Certified bond orders and charges of a C₁₀H₁₀ dianion with one square in the Pariser–Parr–Pople model

The neutral parent is C₁₀H₁₀, with the SMILES C=CC1=CC(C=C)=C1C=C. Its 10 carbons, numbered in that order, have one π orbital each, and the 10 bonds are 1–2–…–7, 8–9–10, 3–8 and 5–8. The Hamiltonian is H = −Σ tᵢⱼhᵢⱼ + U Σ nᵢ↑nᵢ↓ + Σ Vᵢⱼ(nᵢ − 1)(nⱼ − 1), where hᵢⱼ = Σσ (c†ᵢσ cⱼσ + h.c.) hops along a bond. The hopping tᵢⱼ is 2.6 eV on 1–2, 6–7 and 9–10, 2.2 eV on 2–3, 5–6 and 8–9, and 2.4 eV on the other bonds, with U = 8 eV. The geometry is idealized as flat, with bonds of 1.4 Å, regular rings, radial bonds from the rings and 120° angles in the chains; 1–2–3–8, 8–5–6–7 and 3–8–9–10 are trans. The last sum has each pair of atoms once. At r Å apart, Vᵢⱼ is the screened form U/(2√(1 + 0.6117r²)) rounded to 0.01 eV, which at the shortest distances gives 2.70 eV at 1.40 Å, 2.17 eV at 1.98 Å and 1.87 eV at 2.42 Å.

Consider the lowest state of this finite lattice model with 12 π electrons and total spin S = Sᶻ = 0, or the equal mixture if there are several. We bound its expectation values of 12 local operators X, such as h₆₇, n₁₀, n₆↑n₆↓ and S₆·S₇. A bond's order is ⟨hᵢⱼ⟩/2.

Bounds are rounded outwards (lower ones down, upper ones up, after a tiny safety margin that can shift even round values). Ratios and percentages come from the printed numbers.

The Hückel levels are ±5.650, ±3.406, ±3.114, ±2.149 and 0 (twice) eV, so 12 free electrons close a shell below a gap of 2.149 eV. A Lanczos vector of spin 0 over 44,100 determinants shows that the lowest singlet has ⟨H⟩ ≤ −4.2734 eV, against −2.4043 eV for the best determinant found, a correlation energy of 1.8691 eV. So that singlet's ⟨X⟩ lies between the least and greatest values over all moments that obey its ceiling on ⟨H⟩, make ⟨A†B⟩ a positive semidefinite matrix, and have ⟨A†Z⟩ = 0 for Z = Σnᵢ − 12 and the total Sᶻ and S⁺. They are also invariant under spin rotations. A and B run over 1, cᵢσ, nᵢ, nᵢ↑nᵢ↓, cᵢ↑cᵢ↓ and the spins Sᵢ and the families below, together with adjoints, spin-rotated images and i ↔ j.

level | added | moments | ⟨H⟩ ≥ | room under the ceiling | room/correlation energy | seconds for all X
1 | nᵢ↓cᵢ↑ on the 10 atoms | 470 | −6.8273 | 2.5539 | 137% | 3.7
2 | c†ᵢσ cⱼσ′ and cᵢσ cⱼσ′ on the 10 bonds | 1015 | −5.5901 | 1.3167 | 70% | 19
3 | Sᶻᵢcⱼ↑ + S⁻ᵢcⱼ↓ on the 10 bonds | 1463 | −5.0567 | 0.7833 | 42% | 40
4 | stationarity conditions, ⟨[H, A†B]⟩ = 0, true of any eigenstate, for A and B of the form cᵢ↑ or nᵢ↓cᵢ↑ | 1633 | −5.0561 | 0.7827 | 42% | 64

Each end of each interval on ⟨X⟩ has its own verified certificate.

X | free electrons | level 1 | level 2 | level 3 | level 4 | trial state
h₁₂ | 1.718 | [0.13, 2.01] | [0.58, 1.96] | [0.832, 1.895] | [0.835, 1.869] | 1.516
h₂₃ | 0.940 | [−0.52, 1.84] | [0.12, 1.65] | [0.324, 1.532] | [0.339, 1.510] | 0.982
h₃₄ | 1.033 | [−0.58, 1.93] | [0.04, 1.69] | [0.274, 1.563] | [0.288, 1.532] | 0.993
h₃₈ | 0.842 | [−0.63, 1.85] | [−0.08, 1.54] | [0.122, 1.389] | [0.142, 1.365] | 0.783
h₆₇ | 1.718 | [0.13, 2.01] | [0.58, 1.96] | [0.835, 1.901] | [0.838, 1.876] | 1.527
h₆₇ − h₃₈ | 0.876 | [−1.06, 2.27] | [−0.49, 1.70] | [−0.212, 1.501] | [−0.189, 1.460] | 0.744
n₆ | 1.000 | [0.44, 1.83] | [0.61, 1.67] | [0.706, 1.503] | [0.921, 1.369] | 1.054
n₁₀ | 1.264 | [0.57, 1.97] | [0.78, 1.86] | [0.888, 1.729] | [1.054, 1.559] | 1.298
n₆↑n₆↓ | 0.250 | [−0.01, 0.84] | [0.00, 0.69] | [0.033, 0.546] | [0.074, 0.472] | 0.211
n₈↑n₈↓ | 0.468 | [−0.01, 0.88] | [0.00, 0.75] | [0.067, 0.667] | [0.109, 0.580] | 0.370
S₃·S₈ | −0.067 | [−0.71, 0.71] | [−0.51, 0.24] | [−0.373, 0.107] | [−0.369, 0.106] | −0.074
S₆·S₇ | −0.277 | [−0.73, 0.73] | [−0.65, 0.08] | [−0.591, −0.032] | [−0.583, −0.036] | −0.357

Level 4 proves that atom 10 has a negative π charge. No level proves that bond 6–7 has a higher order than 3–8, that the interaction lowers ⟨n₆↑n₆↓⟩, that the interaction lowers ⟨S₆·S₇⟩ or that atom 6 has a negative π charge, as in the trial state. Subtracting level 4's intervals of h₆₇ and h₃₈ would give [−0.527, 1.734], 1.37 times as wide as bounding the difference itself. Stationarity narrows the intervals by 1% for S₃·S₈ up to 44% for n₆.

A worse trial state raises the ceiling. At level 3 the interval for h₃₈ then grows like this:

ceiling raised by | room | interval | width/√room
0 | 0.7833 | [0.122, 1.389] | 1.4
0.8 | 1.5833 | [−0.207, 1.599] | 1.4
2 | 2.7833 | [−0.583, 1.790] | 1.4
10 | 10.7833 | [−1.797, 2.001] | 1.2

From the first row to the third, the width goes as the room to the power 0.49, near the ½ expected if the least energy at fixed ⟨X⟩ is quadratic in ⟨X⟩.